Conserved strings in a compass model in a field on an open chain of three sites

Each site has a spin ½ with Pauli matrices X, Y, Z, and a string is a product of these. Find the lowest eigenvalue E₀, and the next, of
  (a) H = −Z₁Z₂ − 3X₂X₃ − X₁ − 2X₂ − X₃
  (b) H = 4X₁X₂ + 4Z₂Z₃ − X₁ − X₂ − X₃
  (c) H = −Z₁Z₂ + X₂X₃ − 2X₁ − X₂ − 2X₃

Lower bounds are rounded down. Percentages come from the rounded numbers as printed.

(a) A sum Σ aP of mutually anticommuting strings squares to Σ a², so it is at least −√(Σ a²). Splitting the terms into such groups,
  −Z₁Z₂ − 3X₂X₃ ≥ −√(1 + 9) = −√10
  −X₁ − 2X₂ − X₃ ≥ −4 (term by term)
and E₀ ≥ −4 − √10 ≥ −7.1623.

The independent strings q₁ = X₃ and q₂ = X₁X₂ commute with each other and with every term, so each can be set to ±1. Since X₂X₃ = q₁q₂·X₁, X₂ = q₂·X₁, X₃ = q₁,
  H = −q₁ − Z₁Z₂ + (−3q₁q₂ − 1 − 2q₂)X₁.
Here Z₁Z₂ and X₁ anticommute. In a sector their sum is traceless, and gives a square root with either sign.

Each row is a sector. Its lowest level is the constant, if any, minus the length of each vector of coefficients.
q₁ q₂ | constant | coefficients of Z₁Z₂, X₁ | lowest level
+ + | −1 | (−1, −6) | −1 − √37 ≈ −7.083
+ − | −1 | (−1, 4) | −1 − √17 ≈ −5.123
− + | 1 | (−1, 0) | 0
− − | 1 | (−1, −2) | 1 − √5 ≈ −1.236

Each choice of the q's and of the roots' signs holds one state. So E₀ = −1 − √37 ≈ −7.0828, with one state. The next level is −1 − √17, and the gap is −√17 + √37 ≈ 1.9597. The first bound was 1.1% too low.

(b) Grouping the terms,
  4X₁X₂ + 4Z₂Z₃ ≥ −√(16 + 16) = −4√2
  −X₁ − X₂ − X₃ ≥ −3 (term by term)
and E₀ ≥ −3 − 4√2 ≥ −8.6569.

The independent strings q₁ = X₁ and q₂ = X₂X₃ commute with each other and with every term, so each can be set to ±1. Since X₁X₂ = q₁·X₂, X₃ = q₂·X₂, X₁ = q₁,
  H = −q₁ + 4Z₂Z₃ + (4q₁ − 1 − q₂)X₂.
Here Z₂Z₃ and X₂ anticommute. In a sector their sum is traceless, and gives a square root with either sign.

q₁ q₂ | constant | coefficients of Z₂Z₃, X₂ | lowest level
+ + | −1 | (4, 2) | −1 − 2√5 ≈ −5.472
+ − | −1 | (4, 4) | −1 − 4√2 ≈ −6.657
− + | 1 | (4, −6) | 1 − 2√13 ≈ −6.211
− − | 1 | (4, −4) | 1 − 4√2 ≈ −4.657

Each choice of the q's and of the roots' signs holds one state. So E₀ = −1 − 4√2 ≈ −6.6569, with one state. The next level is 1 − 2√13, and the gap is 2 + 4√2 − 2√13 ≈ 0.4458. The first bound was 30% too low.

(c) Grouping the terms,
  −2X₁ − Z₁Z₂ ≥ −√(4 + 1) = −√5
  −X₂ − 2X₃ + X₂X₃ ≥ −4 (term by term)
and E₀ ≥ −4 − √5 ≥ −6.2361.

The independent strings q₁ = X₃ and q₂ = X₁X₂ commute with each other and with every term, so each can be set to ±1. Since X₂X₃ = q₁q₂·X₁, X₂ = q₂·X₁, X₃ = q₁,
  H = −2q₁ − Z₁Z₂ + (q₁q₂ − 2 − q₂)X₁.
Here Z₁Z₂ and X₁ anticommute. In a sector their sum is traceless, and gives a square root with either sign.

q₁ q₂ | constant | coefficients of Z₁Z₂, X₁ | lowest level
+ + | −2 | (−1, −2) | −2 − √5 ≈ −4.236
+ − | −2 | (−1, −2) | −2 − √5 ≈ −4.236
− + | 2 | (−1, −4) | 2 − √17 ≈ −2.123
− − | 2 | (−1, 0) | 1

Each choice of the q's and of the roots' signs holds one state. So E₀ = −2 − √5 ≈ −4.2361, with two states. The next level is 2 − √17, and the gap is 4 + √5 − √17 ≈ 2.1130. The first bound was 47% too low.